Young-diagram inequalities for an SU(3) strip with four sites, one square and two hexagons per cell

For each n ∈ ℤ, the sites aₙ, bₙ, cₙ and dₙ have three states (colours), P swaps two sites, and

H = Σₙ [−P(aₙ, bₙ) − P(bₙ, cₙ) + P(aₙ, dₙ) + P(dₙ, cₙ₊₁) − P(bₙ, aₙ₊₁) − P(cₙ, bₙ₊₁)].

Bound the ground-state energy per cell, e, in exact rationals.

Bounds and percentage ranges are rounded outwards (lower ends down, upper ends up), but values after ≈ are rounded to the nearest. The gap and percentages come from the printed bounds.

Averaged over n, let x = ⟨P(aₙ, bₙ) + P(bₙ, cₙ)⟩/2, y = ⟨P(aₙ, dₙ) + P(dₙ, cₙ₊₁)⟩/2 and z = ⟨P(bₙ, aₙ₊₁) + P(cₙ, bₙ₊₁)⟩/2, so that e = −2x + 2y − 2z. A block here is two groups of sites, with one coupling inside each and one between them. The sum P(A) of all swaps in a group equals Σ(column − row) over the boxes of its Young diagram, which has at most three rows and is written by row lengths. The swaps across are P(A; B) = P(A ∪ B) − P(A) − P(B), and α⊗β → γ gives the diagrams of A, B and A ∪ B. A block's lowest level, averaged over its images under the lattice's symmetries, is a linear inequality on the means, and a linear program combines these.

Single bonds give x ≤ 1, y ≥ −1 and z ≤ 1, so e ≥ −2 − 2 − 2 = −6. Such blocks of three, four, five or six gain nothing in x, y and z alone.

Bring in the uncoupled p = ⟨P(aₙ, cₙ)⟩, q = ⟨P(aₙ, aₙ₊₁) + P(cₙ, cₙ₊₁)⟩/2 and r = ⟨P(aₙ, cₙ₊₁)⟩, which must cancel in the end:
- −2P(a₁, a₂; b₁) + P(a₁, a₂) is least for [11]⊗[1] → [21], at −2(0 + 1) + (−1) = −3, tied with [2]⊗[1] → [3], so −2x − 2z + q ≥ −3.
- −2P(a₁, c₁; b₁) + P(a₁, c₁) is least for [11]⊗[1] → [21], at −2(0 + 1) + (−1) = −3, tied with [2]⊗[1] → [3], so −4x + p ≥ −3.
- 2P(a₁, c₂; d₁) − P(a₁, c₂) is least for [11]⊗[1] → [111], at 2(−3 + 1) − (−1) = −3, tied with [2]⊗[1] → [21], so 4y − r ≥ −3.
- −2P(a₁, c₂; c₁) + P(a₁, c₂) is least for [11]⊗[1] → [21], at −2(0 + 1) + (−1) = −3, tied with [2]⊗[1] → [3], so −2p − 2q + r ≥ −3.
Then e = (1/3)(−2x − 2z + q) + (1/3)(−4x + p) + (4/3)y + (1/6)(4y − r) − (4/3)z + (1/6)(−2p − 2q + r) ≥ −1 − 1 − 4/3 − 1/2 − 4/3 − 1/2 = −17/3 ≈ −5.6667. An optimal point is x = 5/6, y = −1, z = 1, p = 1/3, q = 2/3, r = −1.

All two-group blocks of up to six among seven consecutive sites (ordered a₁, b₁, c₁, d₁, a₂, …), with 15 unknowns, give e ≥ −118/21 ≈ −5.6190 from 8 inequalities, a separate certificate that is not printed. The uncoupled p, q and r were picked with hindsight, by trying subsets of the means in this program's certificate.

From above, take products of antisymmetrized blocks. A swap is −1 inside one, and between blocks its mean is the chance of equal colours. Periods of 1, 2 and 3 cells were searched.
- Single sites, repeated every cell: give colour 1 to a₁, b₁, c₁ and colour 2 to d₁. Then x = 1, y = 0 and z = 1, so e ≤ −4.
- Pairs: nothing lower was found.
- Up to three sites: nothing lower was found.

Numerically, weighted clusters of 9 sites certify e ≥ −4.942 (0.4 s for the best cluster tried), and a matrix-product state of bond dimension 32 certifies e ≤ −4.619 (3 s). The gap between the rational bounds −118/21 (from all two-group blocks) and −4 is 1.62, about 41% of the best upper bound's depth below the infinite-temperature energy of −2/3. By the numerical bounds, the rational lower bound's own error is 41 to 62% of that gap.

The matrix-product state has x = 0.946, y = −0.420, z = 0.944, p = 0.876, q = 0.872 and r = 0.999 (uncertified). Its excess over −17/3, which includes its own error, is the sum of each inequality's slack times its multiplier:

inequality | slack | multiplier | product
−2x − 2z + q ≥ −3 | 0.092 | 1/3 | 0.031
−4x + p ≥ −3 | 0.092 | 1/3 | 0.031
y ≥ −1 | 0.580 | 4/3 | 0.773
4y − r ≥ −3 | 0.321 | 1/6 | 0.054
z ≤ 1 | 0.056 | 4/3 | 0.075
−2p − 2q + r ≥ −3 | 0.503 | 1/6 | 0.084

These products, from the rounded means, add up to 1.048.